One electron on the bare nuclei of C₃H₈S (SMILES CC(C)S)

The 12 nuclei of C₃H₈S are fixed by this idealized Z-matrix, in bohr and degrees:
C1
C2 C1 2.88
C3 C2 2.88 C1 111.4
S4 C2 3.45 C1 109.7 C3 −122
H5 C1 2.07 C2 111.3 C3 −179
H6 C1 2.07 C2 111.9 C3 60
H7 C1 2.07 C2 110.3 C3 −60
H8 C2 2.07 C1 109.2 H5 −58
H9 C3 2.07 C2 111.9 C1 −60
H10 C3 2.07 C2 111.3 C1 179
H11 C3 2.07 C2 110.3 C1 60
H12 S4 2.53 C2 96.8 C1 61
One nonrelativistic electron in ℝ³ has H = −½Δ − Σ Zᵢ/rᵢ in atomic units. We enclose the deepest levels of this ion, C₃H₈S⁴¹⁺.

Bounds are rounded outwards (lower ones down, upper ones up). Percentages come from the printed numbers.

Near a nucleus Z, the other 11 attract by Φ + U₁ + U₂ + …, where the multipole Uₗ has the angular mean square (Mₗrˡ)²/(2l+1), so M₁ is the field. Its 1s level should be near e = −Z²/2 − Φ. Distances are shown rounded, but all sums use them unrounded.
S4: Φ = 2×6/5.19 + 6/3.45 + 1/5.55 + 1/5.62 + 1/7.04 + 1/4.51 + 1/5.63 + 1/5.56 + 1/7.05 + 1/2.53 ≈ 5.667, so e ≈ −133.667. The fields, 0.50 from C2, 0.22 from C1, 0.22 from C3, 0.16 from H12 and 7 more, combine to M₁ = 1.07; M₂ = 0.189 and M₃ = 0.056.

Cutting space into disjoint balls and their exterior, with Neumann conditions, lowers every level. For a nucleus alone in a ball of radius d, the slopes of hydrogen's regular s and p solutions at Zd give floors, in units of Z²: S (d = 1) has its first two levels above −0.501×256 and −0.126×256; C (d = 0.7) has no level under −0.522×36; H (d = 0.6) has no level under −2.557. In S4's ball the others attract by at most Σ Z/(distance − 1) ≈ 2×6/4.19 + 6/2.45 + 1/4.55 + 1/4.62 + 1/6.04 + 1/3.51 + 1/4.63 + 1/4.56 + 1/6.05 + 1/1.53, which rounds up to 7.5. The exterior's potential is harmonic, so it is lowest on some ball's surface. For each ball, here are that attraction, the floors under its first two levels, and the floor under the potential on its surface.
ball | others | first | second | surface
C1 | 11.2 | −30.0 | – | −19.8
C2 | 14.1 | −32.9 | – | −22.7
C3 | 11.1 | −29.9 | – | −19.7
S4 | 7.5 | −135.8 | −39.8 | −23.5
H12 (the worst H) | 13.7 | −16.3 | – | −15.4
So at most one level lies under ρ = −39.8, set by S4's second level, and the ground energy is at least −135.8, against −882 for the united atom. The balls tried give no ρ a full hartree above the 1s levels of C, so those aren't enclosed.

With that count, Temple's lower bound lies about σ²/(−39.8 − e) under the energy of a trial function with variance σ². A plain 1s has σ² ≈ M₁²/Z² + 9M₂²/2Z⁴ + 45M₃²/Z⁶. The factor 1 + Σ Uₗ(1/(lZ²) + r/((l+1)Z)), over l ≤ L, cancels those multipoles and gains about 9M₁²/4Z⁴ + 15M₂²/2Z⁶ + 525M₃²/8Z⁸.
S4: σ² ≈ 1.07²/256 + 0.189²/14564 + 0.056²/372827 ≈ 0.0045, and with every remainder bounded it is at most 0.0046, costing 0.0046/93.9 = 4.9×10⁻⁵. Polarizing gains 3.9×10⁻⁵ + 1.6×10⁻⁸ + 4.8×10⁻¹¹, and leaves σ² ≤ 2.7×10⁻⁶, 2.1×10⁻⁸, 1.2×10⁻⁸ for L = 1, 2, 3.

Temple's and Ritz's bounds take 0.1 s of interval arithmetic. The table has the level's enclosure without polarization, its widths before rounding as L grows, and the best enclosure.
level | near | L=0 | widths at L=1, 2, 3 | best | width/Φ
1 | S4 | [−133.667486, −133.667437] | 3×10⁻⁸, 2×10⁻¹⁰, 1×10⁻¹⁰ | [−133.667476673, −133.667476672] | 2×10⁻⁸%

To more digits S4's e is in [−133.6674371, −133.6674370], so level 1 lies between 3.95×10⁻⁵ and 3.97×10⁻⁵ below it. The balls' −135.8 was 1.6% too low.